Keeping one direction of a positive remainder for an inverse-square-plus-quartic potential in three dimensions

(a) A particle in three dimensions has H = −∇² + V with V = 9r⁴ + 2/r² (ħ²/2m = 1). E₀ is its lowest energy. Compare V with a solvable potential, then improve that bound by the Cauchy–Schwarz inequality.
(b) A particle in three dimensions has H = −∇² + V with V = 9r⁴ + 4/r² (ħ²/2m = 1). E₀ is its lowest energy with angular momentum ℓ = 1. The rest is as in (a).

Bounds are rounded outwards (lower ones down, upper ones up). Percentages come from the rounded numbers as printed.

(a) The ground state has no node, so work among radial states. Here ∇²ψ = ψ″ + 2ψ′/r, with weight r².

With the isotonic potential V₀ = 81r²/4 + 2/r², H₀ has levels eₙ = (9/2)(4n + 5). It has φ = r e^(−9r²/4) at energy e₀ = 45/2 and a gap Δ = 18 above it. The remainder P = V − V₀ + 57/5 is nonnegative,
  V − V₀ + 57/5 = 9r⁴ − 81r²/4 + 57/5 = 9(r² − 9/8)² + 3/320 ≥ 0
and dropping it gives E₀ ≥ 45/2 − 57/5 = 111/10.

Keep instead P ≥ |Pφ⟩⟨Pφ|/⟨P⟩ and H₀ ≥ e₀ + Δ(1 − |φ⟩⟨φ|). Their sum exceeds e₀ by at least the lower eigenvalue δ of a 2 × 2 matrix on the span of φ and Pφ, with trace Δ + ⟨P²⟩/⟨P⟩ and determinant Δ⟨P⟩. Averaging over the normalized φ², ⟨rⁿ⁺²⟩/⟨rⁿ⟩ = (n + 5)/9, so ⟨r²⟩ = 5/9, ⟨r⁴⟩ = 35/81, ⟨r⁶⟩ = 35/81 and ⟨r⁸⟩ = 385/729. Then
  ⟨P⟩ = ⟨9r⁴ − 81r²/4 + 57/5⟩ = 35/9 − 45/4 + 57/5 = 727/180
  ⟨P²⟩ = ⟨81r⁸ − 729r⁶/2 + 49221r⁴/80 − 4617r²/10 + 3249/25⟩ = 385/9 − 315/2 + 12761/48 − 513/2 + 3249/25 = 88531/3600
  trace = 18 + (88531/3600)/(727/180) = 350251/14540 and determinant = 727/10
so E₀ ≥ 111/10 + δ = 111/10 + 350251/29080 − √((350251/29080)² − 727/10) > 14.637. From above, φ itself gives E₀ ≤ 111/10 + 727/180 = 545/36 < 15.139.

Take ψ = (1 + 3r²/2)φ with φ = r e^(−21r²/8), so that ψ′/φ = −63r³/8 − 3r/4 + 1/r. Averaging over the normalized φ², ⟨rⁿ⁺²⟩/⟨rⁿ⟩ = 2(n + 5)/21, so ⟨1/r²⟩ = 7/2, ⟨r²⟩ = 10/21, ⟨r⁴⟩ = 20/63, ⟨r⁶⟩ = 40/147 and ⟨r⁸⟩ = 880/3087. Then
  norm = ⟨9r⁴/4 + 3r² + 1⟩ = 5/7 + 10/7 + 1 = 22/7
  kinetic = ⟨3969r⁶/64 + 189r⁴/16 − 243r²/16 − 3/2 + 1/r²⟩ = 135/8 + 15/4 − 405/56 − 3/2 + 7/2 = 431/28
  potential = ⟨81r⁸/4 + 27r⁶ + 9r⁴ + 9r²/2 + 6 + 2/r²⟩ = 1980/343 + 360/49 + 20/7 + 15/7 + 6 + 7 = 10674/343
and E₀ ≤ (431/28 + 10674/343)/(22/7) = 63815/4312 < 14.800.

So 14.637 ≤ E₀ ≤ 14.800, a gap of 1.9% of the zero-point energy (8.55). Numerically (uncertified) E₀ ≈ 14.7862. On the same scale the lower bounds 11.100 and 14.637 miss it by 43% and 1.7%, and the upper bounds 15.139 and 14.800 by 4.1% and 0.16%. The projection recovers 96% of what dropping P lost.

(b) Writing ψ = rYf(r), with Y a spherical harmonic, makes f a radial function in 5 dimensions, with ∇²f = f″ + 4f′/r and weight r⁴.

With the isotonic potential V₀ = 81r²/4 + 4/r², H₀ has levels eₙ = (9/2)(4n + 7). It has φ = r e^(−9r²/4) at energy e₀ = 63/2 and a gap Δ = 18 above it. The remainder P = V − V₀ + 57/5 is nonnegative,
  V − V₀ + 57/5 = 9r⁴ − 81r²/4 + 57/5 = 9(r² − 9/8)² + 3/320 ≥ 0
and dropping it gives E₀ ≥ 63/2 − 57/5 = 201/10.

Averaging over the normalized φ², ⟨rⁿ⁺²⟩/⟨rⁿ⟩ = (n + 7)/9, so ⟨r²⟩ = 7/9, ⟨r⁴⟩ = 7/9, ⟨r⁶⟩ = 77/81 and ⟨r⁸⟩ = 1001/729. Then
  ⟨P⟩ = ⟨9r⁴ − 81r²/4 + 57/5⟩ = 7 − 63/4 + 57/5 = 53/20
  ⟨P²⟩ = ⟨81r⁸ − 729r⁶/2 + 49221r⁴/80 − 4617r²/10 + 3249/25⟩ = 1001/9 − 693/2 + 38283/80 − 3591/10 + 3249/25 = 50831/3600
  trace = 18 + (50831/3600)/(53/20) = 222551/9540 and determinant = 477/10
so E₀ ≥ 201/10 + δ = 201/10 + 222551/19080 − √((222551/19080)² − 477/10) > 22.364. From above, φ itself gives E₀ ≤ 201/10 + 53/20 = 91/4 = 22.75.

Take f = (1 + 2r²)φ with φ = r e^(−11r²/4), so that f′/φ = −11r³ + r/2 + 1/r. Averaging over the normalized φ², ⟨rⁿ⁺²⟩/⟨rⁿ⟩ = (n + 7)/11, so ⟨1/r²⟩ = 11/5, ⟨r²⟩ = 7/11, ⟨r⁴⟩ = 63/121, ⟨r⁶⟩ = 63/121 and ⟨r⁸⟩ = 819/1331. Then
  norm = ⟨4r⁴ + 4r² + 1⟩ = 252/121 + 28/11 + 1 = 681/121
  kinetic = ⟨121r⁶ − 11r⁴ − 87r²/4 + 1 + 1/r²⟩ = 63 − 63/11 − 609/44 + 1 + 11/5 = 10259/220
  potential = ⟨36r⁸ + 36r⁶ + 9r⁴ + 16r² + 16 + 4/r²⟩ = 29484/1331 + 2268/121 + 567/121 + 112/11 + 16 + 44/5 = 536149/6655
and E₀ ≤ (10259/220 + 536149/6655)/(681/121) = 225729/9988 < 22.601.

So 22.364 ≤ E₀ ≤ 22.601, a gap of 1.9% of the height above the bottom of the well (12.6). Numerically (uncertified) E₀ ≈ 22.5532. On the same scale the lower bounds 20.100 and 22.364 miss it by 19% and 1.5%, and the upper bounds 22.750 and 22.601 by 1.6% and 0.38%. The projection recovers 92% of what dropping P lost.